Stretching zero-point energy of 1-bromo-2-methylpropene

Consider the 7 bonds to hydrogen of 1-bromo-2-methylpropene (SMILES CC(C)=CBr), leaving out all other motion: 1 is C–H (1.091 Å, a = 1.93 Å⁻¹); 2 and 3 are C–H (1.104 Å, a = 1.95 Å⁻¹); 4 is C–H (1.097 Å, a = 1.92 Å⁻¹); 5 is C–H (1.100 Å, a = 1.93 Å⁻¹); 6 and 7 are C–H (1.104 Å, a = 1.95 Å⁻¹). With Δrᵢ a bond's extension and aᵢ its Morse parameter, let xᵢ = aᵢΔrᵢ ∈ ℝ, pᵢ = −i∂/∂xᵢ and yᵢ = 1 − exp(−xᵢ). Wilson's kinetic matrix and B3LYP/def2-SVP force constants, rounded and without couplings under 0.4%, give symmetric matrices g and f. In cm⁻¹, H = p·gp + y·fy, with

p·gp = 67.5(p₁² + p₅²) + 68.9(p₂² + p₃² + p₆² + p₇²) + 66.8p₄² − 3p₂p₃ − 3.3(p₂p₄ + p₃p₄ + p₅p₆ + p₅p₇) − 3.1p₆p₇,
y·fy = 38300y₁² + 34300(y₂² + y₃²) + 37200y₄² + 36100y₅² + 34200(y₆² + y₇²) + 490y₂y₃ + 290(y₅y₆ + y₅y₇) + 500y₆y₇.

Bound its lowest eigenvalue E. All claims are about this model, not about experiment.

Bounds, including any figure marked "at least", are rounded outwards (lower ones down, upper ones up); within lower bounds, ε and d·η/2 are rounded up, and the bonds' energies down. The percentages below come from the printed numbers.

Uncoupled, each bond would be a Morse oscillator with energy √(gᵢᵢfᵢᵢ) − gᵢᵢ/4, in all 1590.9963 + 2·1520.0681 + 1559.6756 + 1544.1343 + 2·1517.8255 = 10770.5934. Since |2gᵢⱼpᵢpⱼ| ≤ ε(gᵢᵢpᵢ² + gⱼⱼpⱼ²) for ε = |gᵢⱼ|/√(gᵢᵢgⱼⱼ), and likewise for f, paying for the cross terms leaves the shares (1, 0.953, 0.953, 0.95, 0.95, 0.952, 0.952) of the gᵢᵢ and (1, 0.992, 0.992, 1, 0.99, 0.987, 0.987) of the fᵢᵢ. So E ≥ 1590.99 + 2·1478.3 + 1520.59 + 1497.82 + 2·1471.59 = 10509.18, and with one quantum in bond 6 the next level is at least 13353.97.

Completing a square with any vector field F(x) gives p·gp ≥ div F − F·g⁻¹F. Take F = N(y − η) for a matrix N with diagonal d, so that div F = Σdᵢ(1 − yᵢ), and put η = f⁻¹d/2. What remains is a quadratic form, and

E ≥ tr N − d·η/2 whenever f − Nᵀg⁻¹N ⪰ 0.

For N = diag(1607.8, 1506.5, 1506.5, 1538, 1529.3, 1507.2, 1507.2) that matrix has the pivots 3.39, 1320, 1140, 7.81, 1410, 853, 0.408, and E ≥ 10702.5 − 114.52. The choice N = √(gf) makes the matrix vanish. Its trace is half the sum of the harmonic frequencies 3025.3, 3027.9, 3093.1, 3096.8, 3141.9, 3175.7, 3215.7, which before their rounding is at least 10888.181. It has d = (1607.87, 1537.01, 1537.01, 1576.14, 1560.70, 1534.72, 1534.72) and η = (0.0210, 0.0222, 0.0222, 0.0212, 0.0214, 0.0222, 0.0222), whose unrounded values give d·η/2 ≤ 118.540.

From above, take the product of exp(−bᵢ(1 − mᵢ)xᵢ + bᵢyᵢ), with b = (23.82, 22.31, 22.31, 23.6, 23.13, 22.28, 22.28) and means ⟨y⟩ = m = (0.021, 0.0223, 0.0223, 0.0212, 0.0214, 0.0222, 0.0222). Its energy is 5326.40 (kinetic) + 5326.24 (variances) + 118.73 (m·fm). Ritz's method multiplies it by polynomials in y. Each distance below is to the best opposite bound, 10769.655585 or 10769.655587, relative to the anharmonic correction 118.540.

method | bound | distance | time
N diagonal | ≥ 10587.98 | 153% | 30 ms
N on bonds that meet (19 entries) | ≥ 10769.641 | 0.012% | 30 ms
N full (49 entries) | ≥ 10769.641 | 0.012% | 10 ms
degree 0 (1 function) | ≤ 10771.4 | 1.5% | 40 ms
degree 2 (36 functions) | ≤ 10769.682 | 0.022% | 40 ms
degree 4 (330 functions) | ≤ 10769.655634 | 4.1×10⁻⁵% | 60 ms
degree 6 (1716 functions) | ≤ 10769.655587 | 1.7×10⁻⁶% | 100 ms

Temple's inequality, with the variance 0.002925 at degree 6 and the next level's bound 13353.97, gives E ≥ 10769.655585. That beats the full N. So 10769.655585 ≤ E ≤ 10769.655587 for 1-bromo-2-methylpropene, and the uncoupled value is too high by at least 0.93.

Forcing some entries of N to zero, and maximizing its trace again, shows what the 5 kinds of pair with the largest |NᵢⱼNⱼᵢ| are worth; the loss is the fall in the lower bound. Couplings are relative to the geometric mean of the diagonal, and the correlation of the y's is the Ritz state's.

pairs | bonds | in g | in f | correlation | loss
(2,4) (3,4) | C–H, C–H | −0.024 | 0 | −0.012 | 53
(5,6) (5,7) | C–H, C–H | −0.024 | 0.004 | −0.014 | 43
(6,7) | C–H, C–H | −0.022 | 0.007 | −0.015 | 23
(2,3) | C–H, C–H | −0.022 | 0.007 | −0.014 | 22
(1,2) (1,3) | C–H, C–H | 0 | 0 | 0.000 | <0.3

For other masses, recalculate the full N, and the Ritz value at degree 6 with b and m adapted to the new g. A deuteron on bond 1 makes g₁₁ = 36.37 and 10349.795 ≤ E ≤ 10349.809. A deuteron on bond 2 makes g₂₂ = 37.12 and 10368.345 ≤ E ≤ 10368.360. A deuteron on bond 4 makes g₄₄ = 35.99 and 10357.780 ≤ E ≤ 10357.795. A deuteron on bond 5 makes g₅₅ = 36.37 and 10361.900 ≤ E ≤ 10361.915. A deuteron on bond 6 makes g₆₆ = 37.12 and 10368.886 ≤ E ≤ 10368.901. In this model deuterium therefore prefers bond 1 (C–H), by at least 7.9 cm⁻¹.

Gaps and ratios use the printed bounds unless stated. Intermediate decimals and uncertified values are each rounded from full precision. The final lower bound is from Temple's inequality.